Building the Kantorovich potential of three electrons on 9 sites of a face-centred cubic lattice

A finite lattice model has three electrons, at most one per site. With coordinates in units of 1/√2, the sites are A (0,0,0), B (1,1,0), C (0,2,0), D (2,2,0), E (1,0,1), F (0,1,1), G (2,1,1), H (1,2,1), J (0,2,2). The Coulomb pair energy 60/r is rounded to w = 60, 42, 35, 30 at squared distances r² = 1, 2, 3, 4. The mean occupations are ρ = A 0.5, B 0.5, C 0.1, D 0.5, E 0.4, F 0.3, G 0.2, H 0.4, J 0.1. A plan is a mixture of configurations (lists of occupied sites) with these means, and V is the least mean repulsion of any plan. No quantum state with these occupations has less.

The pair energies are
   B  C  D  E  F  G  H  J
A 60 42 30 60 60 35 35 30
B    60 60 60 60 60 60 35
C       42 35 60 35 60 42
D          35 35 60 60 30
E             60 60 42 35
F                42 60 60
G                   60 35
H                      60

Given any potential u on the sites, call a configuration's repulsion minus its sum of u its net energy. If c is the lowest of the 84 net energies, averaging gives V ≥ c + Σ u_i ρ_i. Start from the Hartree potential Σ_{j≠i} w_ij ρ_j, rounded: u = A 115, B 148, C 139, D 113, E 131, F 146, G 145, H 136, J 115. The lowest is CFG, with c = 137 − 139 − 146 − 145 = −293, so V ≥ −293 + 393 = 100.

If every lowest configuration has at most k electrons in a set S, but ρ(S) > k, raising u on S by δ gains δ(ρ(S) − k), until a fuller configuration ties. Each step scans many sets for an S with a large gain. It lists the configurations that are lowest, then one that ties with them soonest and its present net energy.
1. S = ABDEFH has ρ = 2.6 but gets 1 from CFG. BFG has 2 there, at 162 − 148 − 146 − 145 = −277, so δ = 16. Now u = (131, 164, 139, 129, 147, 162, 145, 152, 115), c = −309, V ≥ 125.6.
2. S = ABDHJ has ρ = 2 but gets at most 1 from BFG, CFG. BEH has 2 there, at 162 − 164 − 147 − 152 = −301, so δ = 8. Now u = (139, 172, 139, 137, 147, 162, 145, 160, 123), c = −317, V ≥ 133.6.
3. S = ABDEG has ρ = 2.1 but gets 2 from BEH, BFG. ABG has 3 there, at 155 − 139 − 172 − 145 = −301, so δ = 16. Now u = (155, 188, 139, 153, 163, 162, 161, 160, 123), c = −349, V ≥ 135.2.
4. S = CJ has ρ = 0.2 but gets none from ABG, BDE, BEH, BFG. BEJ has 1 there, at 130 − 188 − 163 − 123 = −344, so δ = 5. Now u = (155, 188, 144, 153, 163, 162, 161, 160, 128), c = −349, V ≥ 136.2.
5. S = ACDFHJ has ρ = 1.9 but gets 1 from ABG, BDE, BEH, BEJ, BFG. ABH has 2 there, at 155 − 155 − 188 − 160 = −348, so δ = 1. Now u = (156, 188, 145, 154, 163, 163, 161, 161, 129), c = −350, V ≥ 137.1.
6. S = DGH has ρ = 1.1 but gets at most 1 from ABG, ABH, ACG, BDE, BDF, BEH, BEJ, BFG, CDE, DEF. AGH has 2 there, at 130 − 156 − 161 − 161 = −348, so δ = 2. Now u = (156, 188, 145, 156, 163, 163, 163, 163, 129), c = −352, V ≥ 137.3.
7. S = J has ρ = 0.1 but gets none from ABG, ABH, ACG, AGH, BDE, BDF, BEH, BFG, CDE, DEF. ADJ has 1 there, at 90 − 156 − 156 − 129 = −351, so δ = 1. Now u = (156, 188, 145, 156, 163, 163, 163, 163, 130), c = −352, V ≥ 137.4.

The lowest configurations can now be mixed into ρ, and such a plan attains the bound:
probability | configuration | repulsion | sum of u
0.3 | ABH | 60 + 35 + 60 = 155 | 507
0.2 | DEF | 35 + 35 + 60 = 130 | 482
0.1 | ADJ | 30 + 30 + 30 = 90 | 442
0.1 | AGH | 35 + 35 + 60 = 130 | 482
0.1 | BDE | 60 + 60 + 35 = 155 | 507
0.1 | BFG | 60 + 60 + 42 = 162 | 514
0.1 | CDE | 42 + 35 + 35 = 112 | 464
Hence V = 0.3·155 + 0.2·130 + 0.1·90 + 0.1·130 + 0.1·155 + 0.1·162 + 0.1·112 = 137.4, which is 59.06 below the mean field, Σ_{i<j} w_ij ρ_i ρ_j = 196.46. Relative to that 59.06, the gap was 63% initially, 6.4% after step 2, 2.0% after step 4 and 0.17% after step 6.

An error in the potential leaves the bound valid, at this price:
change | a lowest configuration | change in c | change in Σ u_i ρ_i | loss
u_A + 5 | ABG | −5 | 2.5 | 2.5
u_A − 5 | BDE | 0 | −2.5 | 2.5
u_D + 5 | ADJ | −5 | 2.5 | 2.5
u_D − 5 | ABG | 0 | −2.5 | 2.5
u_H + 5 | ABH | −5 | 2 | 3
u_H − 5 | ABG | 0 | −2 | 2
u_G + 5 | ABG | −5 | 1 | 4
u_G − 5 | ABH | 0 | −1 | 1